A sum of squares for a multi-spin Ising model in a transverse field on an infinite zigzag ladder

Each site has a spin ½ with Pauli matrices X, Y, Z, and a string is a product of these. H is the sum of h over all shifts of the site numbers by multiples of 2. Enclose the ground-state energy per cell, e₀, for
  (a) h = −2Z₁Z₂Z₃ − 4Z₂Z₃Z₄ − X₁ − 4X₂
  (b) h = −Z₁Z₂Z₃ − Z₂Z₃Z₄ − 2X₁ − X₂

Bounds are rounded outwards (lower ones down, upper ones up). Unless stated otherwise, percentages come from the rounded numbers as printed.

(a) Giving each term its own lowest eigenvalue, e₀ ≥ −11. The aim is to write the energy as a constant plus squares A†A, whose means cannot be negative. H is unchanged by shifts. Average the ground state over them, and write ≃ between operators that then have equal means. In A†A, two strings with real coefficients leave a cross term only if they commute, and a relative factor i reverses that. Take
  A₁ = 5 − 5X₂ − 4iZ₂Y₃Z₄ − 4Z₂Z₅
    A₁†A₁ = 82 − 50X₂ − 40Z₂Z₅ + 40Y₂Y₃Z₄
  A₂ = 6 − 2Z₁Z₂Z₃ − 4Z₂Z₃Z₄ − 2X₃ + 2iY₂Z₃Z₄ + iY₄Z₅Z₆
    A₂†A₂ = 65 − 24Z₁Z₂Z₃ − 48Z₂Z₃Z₄ − 24X₃ + 16Z₁Z₄ − 8Z₁X₂Z₄ − 16X₂ − 8Z₂Z₃X₄Z₅Z₆ − 8Y₂Y₃Z₄ ≃ 65 − 24Z₁Z₂Z₃ − 48Z₂Z₃Z₄ − 24X₁ + 16Z₁Z₄ − 8Z₁X₂Z₄ − 16X₂ − 8Z₂Z₃X₄Z₅Z₆ − 8Y₂Y₃Z₄
  A₃ = 7 − 2Z₂Z₃Z₄ − 2Z₃Z₄Z₅ − 5X₄ − 2iY₄Z₅Z₆ − Z₁Z₄
    A₃†A₃ = 87 − 28Z₂Z₃Z₄ − 28Z₃Z₄Z₅ − 70X₄ − 14Z₁Z₄ + 8Z₂Z₅ + 8Z₂Z₃X₄Z₅Z₆ + 4Z₁Z₂Z₃ + 8Z₃X₄Z₆ + 4Z₁Z₃Z₅ − 20Z₄Z₅Z₆ + 4Z₁X₄Z₅Z₆ ≃ 87 − 48Z₂Z₃Z₄ − 24Z₁Z₂Z₃ − 70X₂ − 14Z₁Z₄ + 8Z₂Z₅ + 8Z₂Z₃X₄Z₅Z₆ + 8Z₁X₂Z₄ + 4Z₁Z₃Z₅ + 4Z₁X₄Z₅Z₆
Let W = A₁†A₁ + 5A₂†A₂ + 5A₃†A₃, and compare it with the energy term by term:
operator | coefficient in W | in 120h
Z₁Z₂Z₃ | 5·(−24) + 5·(−24) = −240 | −240
Z₂Z₃Z₄ | 5·(−48) + 5·(−48) = −480 | −480
X₁ | 5·(−24) = −120 | −120
X₂ | −50 + 5·(−16) + 5·(−70) = −480 | −480
Z₂Z₅ | −40 + 5·8 = 0 | 0
Y₂Y₃Z₄ | 40 + 5·(−8) = 0 | 0
Z₁Z₄ | 5·16 + 5·(−14) = 10 | 0
Z₁X₂Z₄ | 5·(−8) + 5·8 = 0 | 0
Z₂Z₃X₄Z₅Z₆ | 5·(−8) + 5·8 = 0 | 0
Z₁Z₃Z₅ | 5·4 = 20 | 0
Z₁X₄Z₅Z₆ | 5·4 = 20 | 0
1 | 82 + 5·65 + 5·87 = 842 | 0
So 120h ≃ W − 842 − 10Z₁Z₄ − 20Z₁Z₃Z₅ − 20Z₁X₄Z₅Z₆. As ⟨W⟩ ≥ 0 and no string's mean exceeds 1 in size, e₀ ≥ (−842 − 10 − 20 − 20)/120 = −223/30 ≥ −7.4334.

For an upper bound, take the state (unnormalized, with Z = 1 on ↑), repeated every two sites:
  5|↑↑⟩ + |↑↓⟩ on sites 1 and 2, with ⟨X₁⟩ = 0, ⟨Z₁⟩ = 1, ⟨X₂⟩ = 5/13, ⟨Z₂⟩ = ⟨Z₁Z₂⟩ = 12/13
A term's mean is the product of its parts' means in the blocks. This gives ⟨h⟩ = −2·(12/13) − 4·(12/13)·(12/13) − 4·(5/13) = −1148/169 ≤ −6.7928.

Hence −7.4334 ≤ e₀ ≤ −6.7928, a gap of 9.4% of the trial energy's depth below the spectrum's mean (at 0). A ring of 12 sites gives −6.907 (uncertified). Of the unrounded lower bound's slack in that ring, in shares rounded to add up, the squares in turn hold 36%, 23%, 15%, and the leftover terms 26%.

(b) Term by term, e₀ ≥ −5. Average as before. Take
  A₁ = 7 − 2Z₂Z₃Z₄ − 3Z₃Z₄Z₅ − 6X₃ + iY₄Z₅Z₆
    A₁†A₁ = 99 − 28Z₂Z₃Z₄ − 42Z₃Z₄Z₅ − 84X₃ + 12Z₂Z₅ − 4Z₂Z₃X₄Z₅Z₆ − 6Z₃X₄Z₆ ≃ 99 − 28Z₂Z₃Z₄ − 42Z₁Z₂Z₃ − 84X₁ + 12Z₂Z₅ − 4Z₂Z₃X₄Z₅Z₆ − 6Z₁X₂Z₄
  A₂ = 9 − 2Z₂Z₃Z₄ − 3Z₃Z₄Z₅ − 10X₄ − 3iY₄Z₅Z₆
    A₂†A₂ = 203 − 36Z₂Z₃Z₄ − 54Z₃Z₄Z₅ − 180X₄ + 12Z₂Z₅ + 12Z₂Z₃X₄Z₅Z₆ + 18Z₃X₄Z₆ − 60Z₄Z₅Z₆ ≃ 203 − 96Z₂Z₃Z₄ − 54Z₁Z₂Z₃ − 180X₂ + 12Z₂Z₅ + 12Z₂Z₃X₄Z₅Z₆ + 18Z₁X₂Z₄
  A₃ = 2 − 2X₅ − Z₂Z₅
    A₃² = 9 − 8X₅ − 4Z₂Z₅ ≃ 9 − 8X₁ − 4Z₂Z₅
Let W = 3A₁†A₁ + A₂†A₂ + 12A₃²:
operator | in W | in 180h
Z₁Z₂Z₃ | 3·(−42) − 54 = −180 | −180
Z₂Z₃Z₄ | 3·(−28) − 96 = −180 | −180
X₁ | 3·(−84) + 12·(−8) = −348 | −360
X₂ | −180 | −180
Z₂Z₅ | 3·12 + 12 + 12·(−4) = 0 | 0
Z₂Z₃X₄Z₅Z₆ | 3·(−4) + 12 = 0 | 0
Z₁X₂Z₄ | 3·(−6) + 18 = 0 | 0
1 | 3·99 + 203 + 12·9 = 608 | 0
So 180h ≃ W − 608 − 12X₁. Thus e₀ ≥ (−608 − 12)/180 = −31/9 ≥ −3.4445.

For an upper bound, start from the state with X₁ = X₂ = 1, repeated every two sites. With c = cos θ and s = sin θ, U = exp(iθG/2) has U†PU = cP + i·sPG if P anticommutes with G. Apply U, with all its repeats, in turn for
  G = Z₂Y₃Z₄, c₁ = 24/25, s₁ = 7/25
  G = Z₁Y₂Z₃, c₂ = 40/41, s₂ = 9/41
Only products of the fixed strings have nonzero means in the starting state, so ⟨Z₁Z₂Z₃⟩ = c₁²s₂ = 5184/25625, ⟨Z₂Z₃Z₄⟩ = s₁c₂² = 448/1681, ⟨X₁⟩ = c₁c₂² = 1536/1681, ⟨X₂⟩ = c₁²c₂ = 4608/5125. This gives ⟨h⟩ = −5184/25625 − 448/1681 − 2·(1536/1681) − 4608/5125 ≤ −3.1954.

Hence −3.4445 ≤ e₀ ≤ −3.1954, a gap of 7.8% of the trial energy's depth below the spectrum's mean (at 0). A ring of 12 sites gives −3.239. The squares hold 47%, 12%, 38%, and the leftover terms 3%.